Consistent marginals for the spin-1 Ising J₁–J₃ chain with a field along z

Each site n ∈ ℤ has a spin Sₙ of length 1 (ħ = 1), and

H = Σₙ [SˣₙSˣₙ₊₁ − 0.5 SˣₙSˣₙ₊₃ − Sᶻₙ].

Bound the ground-state energy per site, e, by requiring a cluster's density matrix to look translation invariant.

Gaps and percentages come from the printed, rounded numbers, unless stated otherwise.

On S₁…S₄, sharing each term equally among its copies gives

K = (1/3) (Sˣ₁Sˣ₂ + Sˣ₂Sˣ₃ + Sˣ₃Sˣ₄) − (1/2) Sˣ₁Sˣ₄ − (1/4) (Sᶻ₁ + Sᶻ₂ + Sᶻ₃ + Sᶻ₄),

whose translates add up to H. The sectors of K begin at −1.3336 for even parity of the number of steps down from all spins up and −1.303 for odd. So e ≥ −1.3336 (bounds are verified and rounded outwards). Averaged over translations, the true state has the same reduced density matrix (marginal) on S₁S₂S₃ and S₂S₃S₄, and minimizing ⟨K⟩ under that condition raises the bound to −1.3040. To see what matters, each row below requires one more operator to have the same mean on all its copies in the cluster. Each was picked for its gain and simplicity, from up to 13 tried at that step. Any last rows that gained almost nothing are left out.

operator | copies' means in the previous optimal density matrix | e ≥ | part of the full gain so far | lost if only this row is dropped (from unrounded values)
Sᶻₙ | 0.55, 0.84, 0.84, 0.55 | −1.3115 | 75% | 31%
(Sᶻₙ)²(Sᶻₙ₊₁)² | 0.679, 0.729, 0.679 | −1.3073 | 89% | 11%
SʸₙSʸₙ₊₁ | 0.185, 0.215, 0.185 | −1.3066 | 91% | 6%
SᶻₙSᶻₙ₊₁ | 0.592, 0.566, 0.592 | −1.3053 | 96% | 4%

The multipliers of these conditions add terms that cancel between translates. Rounded, they give the certificate

K′ = 0.34 Sˣ₁Sˣ₂ + 0.32 Sˣ₂Sˣ₃ + 0.34 Sˣ₃Sˣ₄ − 0.5 Sˣ₁Sˣ₄ − 0.32 Sᶻ₁ − 0.18 Sᶻ₂ − 0.18 Sᶻ₃ − 0.32 Sᶻ₄ − 0.08 (Sᶻ₁)²(Sᶻ₂)² + 0.16 (Sᶻ₂)²(Sᶻ₃)² − 0.08 (Sᶻ₃)²(Sᶻ₄)² − 0.04 Sʸ₁Sʸ₂ + 0.08 Sʸ₂Sʸ₃ − 0.04 Sʸ₃Sʸ₄ + 0.04 Sᶻ₁Sᶻ₂ − 0.08 Sᶻ₂Sᶻ₃ + 0.04 Sᶻ₃Sᶻ₄.

The sectors of K′ begin at −1.3068 for even parity and −1.302 for odd. So e ≥ −1.3068. The last row's −1.3053 uses the multipliers before rounding, and the full −1.3040 uses all the conditions, in separate certificates.

Matrix-product states of bond dimension χ give e ≤ −1.200 (χ = 2), −1.227 (χ = 4), −1.240 (χ = 8), −1.242 (χ = 16) and −1.243 (χ = 32). The best product state found has −1.2090, so the correlation energy is about 0.0340. The table's three lower bounds impose no condition, equal means for the terms of H, and equal marginals. The gap from the third to −1.243 is given relative to the correlation energy.

cluster | states | no condition | terms of H | marginals | gap | time
S₁…S₄ | 81 | −1.3336 | −1.311 | −1.3040 | 179% | 0.4 s
S₁…S₅ | 243 | −1.375 | −1.292 | −1.272 | 85% | 2 s

Hence −1.272 ≤ e ≤ −1.243. The lower bound comes from the marginals on S₁…S₅, by a separate certificate that is not printed. On S₁…S₅, operators outside H close 41% of the gap left at −1.292.

uncertified mean | optimum on 4 spins | on 5 | trial state
SˣₙSˣₙ₊₁ | −0.367 | −0.343 | −0.353
SˣₙSˣₙ₊₃ | 0.417 | 0.457 | 0.438
Sᶻₙ | 0.729 | 0.700 | 0.671
(Sᶻₙ)²(Sᶻₙ₊₁)² | 0.694 | 0.624 | 0.573
SʸₙSʸₙ₊₁ | 0.183 | 0.113 | 0.086
SᶻₙSᶻₙ₊₁ | 0.584 | 0.511 | 0.462

The optimum has entropy 0.28 bits on S₁…S₄ but 1.04 on S₁S₂S₃, a drop that no translation-invariant state can have. On S₁…S₅ the drop is 0.72 bits.

With coefficient g on O = Sᶻₙ, equal marginals within S₁…S₄ and freshly optimized trial states with χ ≤ 16 give:

g | e ≥ | e ≤ | product state | gap | ⟨O⟩ at the optimum | in the trial state
−0.25 | −0.86729 | −0.85761 | −0.85739 | 44× | 0.408 | 0.194
−0.5 | −0.987 | −0.955 | −0.940 | 213% | 0.534 | 0.469
−1 | −1.3040 | −1.242 | −1.2090 | 188% | 0.729 | 0.671
−1.5 | −1.704 | −1.630 | −1.566 | 116% | 0.857 | 0.871
−2 | −2.150 | −2.088 | −2.004 | 74% | 0.919 | 0.945